Conditions for an energy difference from 2-RDM bounds: 8 electrons in 6 orbitals of dichlorocarbene with its Cl1–C–Cl3 angle at 155°

Dichlorocarbene (CCl₂, SMILES Cl[C]Cl, with its heavy atoms numbered from the left), with its Cl1–C–Cl3 angle set to 155°. Bond lengths in Å: C–Cl3 1.67. We keep 8 electrons in 6 localized RHF/6-31G orbitals, and freeze the other 32. Filled in the mean field: 1 = σ(C–Cl3), 2 = sp(C), 3 = p(Cl1), 4 = p(Cl3). Empty: 5 = p(C), 6 = σ*(C–Cl3).

H = Σ h_pq E_pq + ½ Σ (pq|rs)(E_pq E_rs − δ_qr E_ps), where E_pq = a_p†a_q + b_p†b_q, and a and b annihilate up and down electrons. Our bounds are for this finite model, defined by these rounded integrals, with h_pq = h_qp, (pq|rs) = (qp|rs) = (rs|pq) and all others zero. Repulsion integrals under 5 were replaced by their mean field. All energies are in millihartree.
h11 = −3685, h22 = −3080, h33 = −2404, h44 = −2784, h55 = −2925, h66 = −2805, h12 = −149, h16 = −210, h26 = −54, h34 = −90, h35 = −249, h45 = −144
(11|11) = 633, (11|22) = 429, (11|33) = 229, (11|44) = 436, (11|55) = 453, (11|66) = 561, (22|22) = 680, (22|33) = 283, (22|44) = 283, (22|55) = 519, (22|66) = 437, (33|33) = 501, (33|44) = 173, (33|55) = 312, (33|66) = 234, (44|44) = 501, (44|55) = 312, (44|66) = 416, (55|55) = 549, (55|66) = 453, (66|66) = 542
(12|12) = 22, (14|14) = 34, (15|15) = 31, (16|16) = 140, (25|25) = 53, (26|26) = 26, (35|35) = 43, (45|45) = 43, (46|46) = 20, (56|56) = 32
(11|12) = 10, (11|16) = 35, (11|26) = 24, (11|34) = 12, (11|35) = 62, (11|45) = 13, (22|12) = 34, (22|16) = 115, (22|26) = 5, (22|34) = 20, (22|35) = 71, (22|45) = 71, (33|12) = −5, (33|16) = 47, (33|26) = −18, (33|35) = −61, (33|45) = 37, (44|16) = −73, (44|26) = 22, (44|35) = 37, (44|45) = −61, (55|12) = 16, (55|16) = 114, (55|34) = 19, (55|35) = 69, (55|45) = 69, (66|12) = 8, (66|16) = 43, (66|26) = 17, (66|34) = 10, (66|35) = 60, (66|45) = 10
(12|16) = 7, (12|26) = 19, (12|35) = 5, (12|45) = 6, (13|15) = 7, (13|56) = 7, (14|15) = 14, (14|25) = 13, (14|46) = −17, (14|56) = 21, (15|23) = 5, (15|24) = 6, (15|25) = 21, (15|36) = 6, (15|46) = 9, (15|56) = 28, (16|26) = −8, (16|34) = 11, (16|35) = 20, (16|45) = 59, (23|25) = 14, (24|25) = 14, (24|56) = 5, (25|56) = 18, (34|35) = 8, (34|45) = 8, (35|45) = 11, (36|56) = 6

Let Δ be the energy of the lowest triplet with 8 electrons less that of the lowest singlet with 8, which is a spin gap within these orbitals. The difference of two lower bounds only estimates Δ. A rigorous window takes each lower bound against the other state's upper bound, so its width is the sum of the two gaps. Which conditions narrow it? The variational 2-RDM (two-electron reduced density matrix) lower bound, or bootstrap, is a semidefinite program. Its unknowns are the one- and two-body moments (expectation values), and it minimizes ⟨H⟩ under conditions that the true state meets. The moments that it finds, the minimizer, need not be those of any state. They can be taken real, and averaged over spin rotations and the changes of orbitals' signs that leave H unchanged. For an open shell, averaging over rotations makes the program smaller but the bound weaker. We start with the sum rules ⟨N⟩ = 8, ⟨E_pq N⟩ = 8⟨E_pq⟩ and ⟨S²⟩ = 0 for the singlet, or ⟨N⟩ = 8, ⟨E_pq N⟩ = 8⟨E_pq⟩ and ⟨S²⟩ = 2 for the triplet, and with ⟨O†O⟩ ≥ 0 for every O that removes two electrons (the P condition), adds two (Q) or moves one (G). At each step we try further conditions, going on to larger ones, up to a limit, if none gains much. We shortlist them by their results, and from that list keep for both states the cheapest that narrows the window at least two thirds as much as the best. Where a cost differs between the states we give the larger.

For orbital 1, say, α1 = a1†a1, β1 = b1†b1, α1′ = 1 − α1, n1 = E11, m1 = 2 − n1, q1 = n1 − 1, S1 is its spin, and z1, s1 and d1 project on zero, single and double occupation. Numbers are computed in floating point unless they are called proved. Proved bounds are rounded outwards. Unproved energies and gains can be off by 1 in their last digit, as we round them so that they add up. Working uses the printed numbers, an expectation value given without working uses the unrounded moments, and a 0 may be a small number rounded.

The upper bounds come from trial states. Their main configurations are given as the number of electrons in each orbital, with their weights rounded down.
With 8 electrons, the lowest singlet eigenvector is at −14405.623, with 222200 95.5%, 202220 2.2%, 122111 0.67%, 022202 0.60%, 222110 0.25%, 222020 0.17%.
With 8 electrons, the lowest triplet eigenvector is at −14398.060, with 212210 95.7%, 122210 2.6%, 012212 0.65%, 112211 0.35%, 112121 0.27%, 211220 0.10%.
They put Δ at 7.563.

Step 1. P, Q and G leave gaps of 1.811 and 3.984. So the difference of the two lower bounds has an error of −2.173, and the window on Δ has width 5.795.

We look at the singlet. We show a few of the moments, rounded, in units of 10⁻⁴. We mostly pick ones that differ a lot from the trial state's, or that a test below depends on.
moment | meaning | trial state | minimizer
m1m2 | holes in σ(C–Cl3) times holes in sp(C) | 13 | 80
m1n6 | holes in σ(C–Cl3) times electrons in σ*(C–Cl3) | 338 | 404
m2n6 | holes in sp(C) times electrons in σ*(C–Cl3) | 50 | 132
n5n6 | electrons in p(C) times electrons in σ*(C–Cl3) | 90 | 189
E21² | a pair from σ(C–Cl3) to sp(C) | 88 | 156
E61² | a pair from σ(C–Cl3) to σ*(C–Cl3) | −1561 | −1667
E62² | a pair from sp(C) to σ*(C–Cl3) | −490 | −848
Against the trial state, the minimizer changes the terms of H that move no electrons by +2.77. Among the others, it saves most on moving a pair from σ(C–Cl3) to σ*(C–Cl3) (−1.49), then a pair from sp(C) to σ*(C–Cl3) (−0.93), then a pair from σ(C–Cl3) to p(C) (−0.74).
With K = n5 + n6 electrons excited, ⟨K(K − 1)⟩/⟨K⟩ would be 1 for double excitations alone. It is 1.00 in the trial state and 1.23 in the minimizer, whose excitations come in larger bunches.

To find the numbered tests, we scan thousands of simple inequalities at the minimizer, and pick a few that it breaks, favouring short ones with a large estimated gain.

Erdahl's T1 condition is ⟨O†O + OO†⟩ ≥ 0 for any sum O of products of three annihilators. The three-body terms cancel.
(1) This tests the amplitude for moving a pair from σ(C–Cl3) to sp(C) with the T1 operators u = a1b1a6 and v = a2b2a6, writing (u,v) for ⟨u†v + vu†⟩.
(u,u) = ⟨α1β1α6 + α1′β1′α6′⟩ = ⟨½ n6 + z1 − ½ m1n6⟩ = ½(268) + 79 − ½(404) = 11
(v,v) = ⟨α2β2α6 + α2′β2′α6′⟩ = ⟨½ n6 + z2 − ½ m2n6⟩ = ½(268) + 231 − ½(132) = 299
(u,v) = ⟨a2†b2†b1a1⟩ = ⟨½ E21²⟩ = ½(156) = 78
For O = 4u − v, (O,O) = 16(11) + 299 − 8(78) = −149, which is impossible. The trial state gives 207. Mixing in 149/356 ≈ 42% of the trial state would repair it, so alone it can close at most that much of the gap.

We look at the triplet.
moment | meaning | trial state | minimizer
d6 | σ*(C–Cl3) doubly occupied | 70 | 128
q5 | excess electrons in p(C) | 43 | −5
S2·S6 | spin correlation of sp(C) and σ*(C–Cl3) | 5 | 38
E61 | an electron from σ(C–Cl3) to σ*(C–Cl3) | 93 | 85
E61² | a pair from σ(C–Cl3) to σ*(C–Cl3) | −1584 | −1743
Against the trial state, the minimizer changes the terms of H that move no electrons by +3.98. Among the others, it saves most on moving an electron from σ(C–Cl3) to σ*(C–Cl3) (−3.55), then a pair from σ(C–Cl3) to σ*(C–Cl3) (−2.23), then two electrons from σ(C–Cl3) and p(Cl3) to p(C) and σ*(C–Cl3) (−2.14).

(2) The spin of sp(C) can couple to σ*(C–Cl3) only while that holds one electron, and S2·S6 is −¾ in a singlet and ¼ in a triplet. So S2·S6 ≤ ¼ s6.
⟨¼ s6 − S2·S6⟩ = ¼(19) − 38 ≈ −33, which is impossible. The trial state gives 13. So alone it can close at most 33/46 ≈ 72% of the gap.

(3) An odd number of electrons in sp(C) leaves a net spin. With Y = q2 and T = S2 − 2 S6, Y + 2Tz is odd, so its square is at least 1, and averaging over rotations gives 3Y² + 4T² ≥ 3.
⟨Y²⟩ = ⟨1 − s2⟩ = 10000 − 9681 = 319
⟨T²⟩ = ⟨¾ s2 + 3 s6 − 4 S2·S6⟩ = ¾(9681) + 3(19) − 4(38) ≈ 7166
⟨3Y² + 4T² − 3⟩ = 3(319) + 4(7166) − 30000 = −379, which is impossible. The trial state gives 778.

T2 is like T1, but for products of a creator followed by two annihilators. T2′ extends T2 by letting each of its two squares add its own single annihilators, on any of the same orbitals, to O. Braces limit O to some orbitals. Three sets in braces give the orbitals for each of O's three factors. Doublet or quartet limits O to that spin. We can ask that a few orbitals have a positive reduced density matrix, with only the electron numbers and spins that the other orbitals can complete. Its higher moments are new unknowns, shared with any other condition on those orbitals.
A condition's cost is its number of Lagrange multipliers: one for an equation or inequality, and r(r + 1)/2 for each spin block with r rows, which makes 2034 for P, Q and G. Its gain is the rise in the bound when we add it and solve again.
To search for good orbitals for a type of condition, we estimate the gains of many choices for one state, solve with up to three of the most promising, and list the best for that state. Other candidates may just take the orbitals of a numbered test. In all we solve with 14 conditions, and list 10.
condition | cost | singlet's gain | triplet's gain | error | width
(1) alone | 1 | 0.030 | 0.037 | −2.166 | 5.728
(2) alone | 1 | 0.000 | 0.212 | −1.961 | 5.583
T1 on {6}{1,2}{1,2} | 11 | 0.051 | 0.193 | −2.031 | 5.551
density matrix of {2,6} | 15 | 0.000 | 0.331 | −1.842 | 5.464
(2) for every choice of orbitals | 30 | 0.000 | 0.212 | −1.961 | 5.583
T2′ on {2,6} | 81 | 0.000 | 0.309 | −1.864 | 5.486
density matrix of {1,2,6} | 91 | 0.590 | 1.482 | −1.281 | 3.723
T2′ on {6}†{1,2}{1,6} | 97 | 0.007 | 0.340 | −1.840 | 5.448
doublet T2 on {1,2,5}†{1,6}{1,2,6} | 300 | 0.074 | 1.549 | −0.698 | 4.172
T2′ on {2,5}†{1,6}{1,2,6} | 321 | 0.002 | 1.499 | −0.676 | 4.294
We keep the density matrix of {1,2,6}, and the gaps become 1.221 and 2.502.

Step 2. The triplet has the larger gap.
moment | meaning | trial state | minimizer
d6 | σ*(C–Cl3) doubly occupied | 70 | 112
n6 | electrons in σ*(C–Cl3) | 211 | 258
m1q5 | holes in σ(C–Cl3) times excess electrons in p(C) | 33 | −7
E61 | an electron from σ(C–Cl3) to σ*(C–Cl3) | 93 | 80
E51E65 | electrons from σ(C–Cl3) to p(C) and from p(C) to σ*(C–Cl3) | −774 | −1065

The negative eigenvalues of the whole T1 matrix, over spin orbitals, add up to −280 in those units, with most weight on products of the orbitals 156 (26%), 556 (15%), 256 (13%) and 456 (6%). Those of T2 add up to −1379, led by 6†56 (11%), 6†16 (9%), 5†16 (7%) and 1†15 (7%).

(4) This tests the amplitude for moving an electron from σ(C–Cl3) to σ*(C–Cl3) with the T2 operators u = b6†a1a6 and v = b5†a5a6.
(u,u) = ⟨α1α6β6′ + α1′α6′β6⟩ = ⟨½ n6 − d6 + ⅔ S1·S6⟩ = ½(258) − 112 + ⅔(−10) ≈ 10.3
(v,v) = ⟨α5β5′α6 + α5′β5α6′⟩ = ⟨½ s5 + ⅔ S5·S6⟩ = ½(9975) + ⅔(−12) = 4979.5
(u,v) = ⟨−a5†b6†b5a1⟩ = ⟨−⅙ E61 − ⅙ E61q5 − ⅓ E51E65⟩ = −⅙(80) − ⅙(7) − ⅓(−1065) = 340.5
For O = 15u − v, (O,O) = 225(10.3) + 4979.5 − 30(340.5) = −2918, which is impossible. The trial state gives 3895.

(5) An orbital that is empty or doubly occupied acts as a spin ½ (Anderson's pseudospin), which adding a pair flips. W = ¼[(n1 − 1)(n5 − 1) + (E15² + E51²)] is a product of the pseudospins of σ(C–Cl3) and p(C). It is ¼ or −¾ if neither is singly occupied, and otherwise 0. So W ≤ ¼(1 − s5).
⟨¼(1 − s5) − W⟩ = ⟨¼ − ¼ q5 − ¼ s5 + ¼ m1q5 − ½ E51²⟩ = 2500 − ¼(23) − ¼(9975) + ¼(−7) − ½(5) = −3.75, which is impossible. The trial state gives 8.6.

We solve with 14 conditions, and list 8.
condition | cost | singlet's gain | triplet's gain | error | width
(4) with any coefficients | 3 | 0.000 | 0.109 | −1.172 | 3.614
(5) for every choice of orbitals | 30 | 0.000 | 0.020 | −1.261 | 3.703
T2 on {5,6}†{6}{1,5} | 46 | 0.000 | 0.109 | −1.172 | 3.614
T2′ on {1,6}†{5}{5,6} | 81 | 0.000 | 0.026 | −1.255 | 3.697
T2′ on {1,5} | 81 | 0.000 | 0.012 | −1.269 | 3.711
T1 on {1,6}{4,5}{1,2,6} | 157 | 0.072 | 0.805 | −0.548 | 2.846
T2 on {4,5}†{1,6}{1,2,6} | 157 | 0.000 | 0.948 | −0.333 | 2.775
doublet T2 on {2,5,6}†{1,4}{5,6} | 300 | 0.101 | 0.000 | −1.382 | 3.622
We keep T2 on {4,5}†{1,6}{1,2,6}, and the gaps become 1.221 and 1.554.

Step 3. The triplet has the larger gap.
moment | meaning | trial state | minimizer
m4 | holes in p(Cl3) | 36 | 72
n6 | electrons in σ*(C–Cl3) | 211 | 263
q5 | excess electrons in p(C) | 43 | 11
E61 | an electron from σ(C–Cl3) to σ*(C–Cl3) | 93 | 83
E61E54 | electrons from σ(C–Cl3) to σ*(C–Cl3) and from p(Cl3) to p(C) | −714 | −799

We solve with 23 conditions, and list 9.
condition | cost | singlet's gain | triplet's gain | error | width
T2′ on {1,2} | 81 | 0.000 | 0.000 | −0.333 | 2.775
T2 on {1,2,6}†{4,5}{4,5} | 84 | 0.000 | 0.003 | −0.330 | 2.772
density matrix of {3,5,6} | 91 | 0.001 | 0.031 | −0.303 | 2.743
T2 on {1,5,6}†{1}{2,5,6} | 216 | 0.122 | 0.000 | −0.455 | 2.653
T1 on {1,4,5,6} | 220 | 0.010 | 0.015 | −0.328 | 2.750
T1 on {1,6}{2,5}{1,4,5,6} | 289 | 0.002 | 0.137 | −0.198 | 2.636
density matrix of {1,4,5,6} | 507 | 0.544 | 1.020 | +0.143 | 1.211
T2′ on {3,5,6} | 606 | 0.000 | 0.003 | −0.330 | 2.772
T2 on {1,2,6}†{4,5}{1,2,6} | 837 | 0.258 | 0.345 | −0.246 | 2.172
We keep the density matrix of {1,4,5,6}, and the gaps become 0.677 and 0.534.

Step 4. The singlet has the larger gap. The unit is now 10⁻⁵.
moment | meaning | trial state | minimizer
n5 | electrons in p(C) | 6330 | 6542
z3 | p(Cl1) empty | 132 | 144
S2·S5 | spin correlation of sp(C) and p(C) | −4 | −44
E61² | a pair from σ(C–Cl3) to σ*(C–Cl3) | −15607 | −15981
E31E65 | electrons from σ(C–Cl3) to p(Cl1) and from p(C) to σ*(C–Cl3) | −580 | −777

(6) This tests the amplitude for moving two electrons from σ(C–Cl3) and p(C) to p(Cl1) and σ*(C–Cl3) with the T2 operators u = b3†a3a6, v = b3†a1a5 and w = b3†a2a5.
(u,u) = ⟨α3β3′α6 + α3′β3α6′⟩ = ⟨½ m3 − z3 + ⅔ S3·S6⟩ = 52
(v,v) = ⟨α1β3′α5 + α1′β3α5′⟩ = ⟨½ m1 − ¼ m1m3 − ¼ m1n5 + ¼ m3n5 + ⅓ S1·S3 + ⅓ S1·S5 + ⅓ S3·S5⟩ = 1005
(w,w) = ⟨α2β3′α5 + α2′β3α5′⟩ = ⟨½ m2 − ¼ m2m3 − ¼ m2n5 + ¼ m3n5 + ⅓ S2·S3 + ⅓ S2·S5 + ⅓ S3·S5⟩ = 266
(u,v) = ⟨a3†a6†a5a1⟩ = ⟨⅙ E31E65 − ⅙ E61E35⟩ = −241
(u,w) = ⟨a3†a6†a5a2⟩ = ⟨⅙ E32E65 − ⅙ E62E35⟩ = 24
(v,w) = ⟨−a2†a1 + a2†a1β3′ + a2†a1α5⟩ = ⟨−½ E21 + ⅓ E21m3 + ⅙ E21n5 − ⅙ E23E31 − ⅙ E51E25⟩ = −211
For O = 8u + 2v + w, (O,O) = 64(52) + 4(1005) + 266 + 32(−241) + 16(24) + 4(−211) = −558, which is impossible. The trial state gives 570.

We solve with 22 conditions, and list 11. From a long list like this one we also drop some at random, but never the best of all for that state.
condition | cost | singlet's gain | triplet's gain | error | width
(6) with any coefficients | 6 | 0.012 | 0.000 | +0.131 | 1.199
T2 on {3}†{5,6}{1,2,3} | 99 | 0.012 | 0.000 | +0.131 | 1.199
doublet T2 on {1,3,4}†{3}{2,5,6} | 171 | 0.003 | 0.000 | +0.140 | 1.208
T2′ on {2,3,4} | 606 | 0.001 | 0.000 | +0.142 | 1.210
T2′ on {2,5,6} | 606 | 0.000 | 0.011 | +0.154 | 1.200
T1 on {1,2,4,5,6} | 875 | 0.014 | 0.068 | +0.197 | 1.129
T2′ on {1,3,4,5}†{5,6}{1,4,5} | 1695 | 0.057 | 0.000 | +0.086 | 1.154
all of T1 | 2695 | 0.150 | 0.221 | +0.214 | 0.840
T2′ on {1,2,3,4,5}†{5,6}{1,2,3,4} | 5098 | 0.137 | 0.018 | +0.024 | 1.056
doublet T2 on {1,2,3,4,5,6}†{2,5,6}{1,2,3,4,6} | 12246 | 0.281 | 0.240 | +0.102 | 0.690
T2′ on {1,2,3,4,5,6}†{2,5,6}{1,2,3,4} | 13536 | 0.318 | 0.161 | −0.014 | 0.732
We keep all of T1, and the gaps become 0.527 and 0.313. The window is narrower, but the two errors cancel less well than before.

Step 5. The singlet has the larger gap.
moment | meaning | trial state | minimizer
z3 | p(Cl1) empty | 132 | 152
m3n6 | holes in p(Cl1) times electrons in σ*(C–Cl3) | 60 | 185
n5n6 | electrons in p(C) times electrons in σ*(C–Cl3) | 900 | 1141
E31E65 | electrons from σ(C–Cl3) to p(Cl1) and from p(C) to σ*(C–Cl3) | −580 | −720
E61E54 | electrons from σ(C–Cl3) to σ*(C–Cl3) and from p(Cl3) to p(C) | −15665 | −16023

(7) This tests the amplitude for moving an electron from p(Cl1) to p(Cl3) with the T2 operators u = b3†a3a5, v = b4†a3a5 and w = b1†a3a6.
(u,u) = ⟨α3β3′α5 + α3′β3α5′⟩ = ⟨½ m3 − z3 + ⅔ S3·S5⟩ = 24
(v,v) = ⟨α3β4′α5 + α3′β4α5′⟩ = ⟨½ m3 − ¼ m3m4 − ¼ m3n5 + ¼ m4n5 + ⅓ S3·S4 + ⅓ S3·S5 + ⅓ S4·S5⟩ = 247
(w,w) = ⟨β1′α3α6 + β1α3′α6′⟩ = ⟨½ m3 − ¼ m1m3 + ¼ m1n6 − ¼ m3n6 + ⅓ S1·S3 + ⅓ S1·S6 + ⅓ S3·S6⟩ = 800
(u,v) = ⟨b4†b3α3′ − b4†b3α5⟩ = ⟨½ E43m3 − ⅓ E43n5 − ⅙ E53E45⟩ = 72
(u,w) = ⟨−a6†b3†b1a5⟩ = ⟨−⅓ E31E65 − ⅙ E61E35⟩ = 132
(v,w) = ⟨−a6†b4†b1a5⟩ = ⟨−⅓ E41E65 − ⅙ E61E45⟩ = 139
For O = 9u − 2v − w, (O,O) = 81(24) + 4(247) + 800 − 36(72) − 18(132) + 4(139) = −680, which is impossible. The trial state gives 362. So alone it can close at most 680/1042 ≈ 65% of the gap.

We solve with 9 conditions, and list 7.
condition | cost | singlet's gain | triplet's gain | error | width
(7) alone | 1 | 0.011 | 0.000 | +0.203 | 0.829
T2 on {1,3,4}†{3}{5,6} | 99 | 0.011 | 0.000 | +0.203 | 0.829
density matrix of {1,3,5,6} | 507 | 0.142 | 0.035 | +0.107 | 0.663
T2′ on {1,2,3,4}†{5,6}{1,2,3,4} | 3454 | 0.050 | 0.000 | +0.164 | 0.790
doublet T2 on {1,2,3,4,5,6}†{1,2,4,6}{1,2,4,5,6} | 10440 | 0.133 | 0.076 | +0.157 | 0.631
T2 on {1,2,3,4,5,6}†{1,2,3,5}{2,3,5,6} | 11421 | 0.137 | 0.022 | +0.099 | 0.681
doublet T2 on {1,2,3,5,6}†{1,2,5,6}{1,2,3,4,5,6} | 12880 | 0.153 | 0.080 | +0.141 | 0.607
We keep the density matrix of {1,3,5,6}, and the gaps become 0.385 and 0.278.

For comparison, P, Q and G would leave 1.036 and 1.507 with all of T1 at a cost of 2695, or 0.047 and 0.065 with all of T2′ at a cost of 30201.

For the member of the multiplet with Sz = S, which S₊ annihilates, instead of the average over rotations, P, Q and G alone would cost 5772 and leave an energy gap of 0.098 for the triplet.

For the conditions that we kept, the Lagrange multipliers write H as a constant plus terms with nonnegative expectation values (a sum-of-squares certificate, too long to print). Rounding them and the trial states, checking in exact arithmetic and rounding the result outwards proves −14406.009 ≤ E(singlet) ≤ −14405.622 and −14398.339 ≤ E(triplet) ≤ −14398.060.
So 7.283 ≤ Δ ≤ 7.949.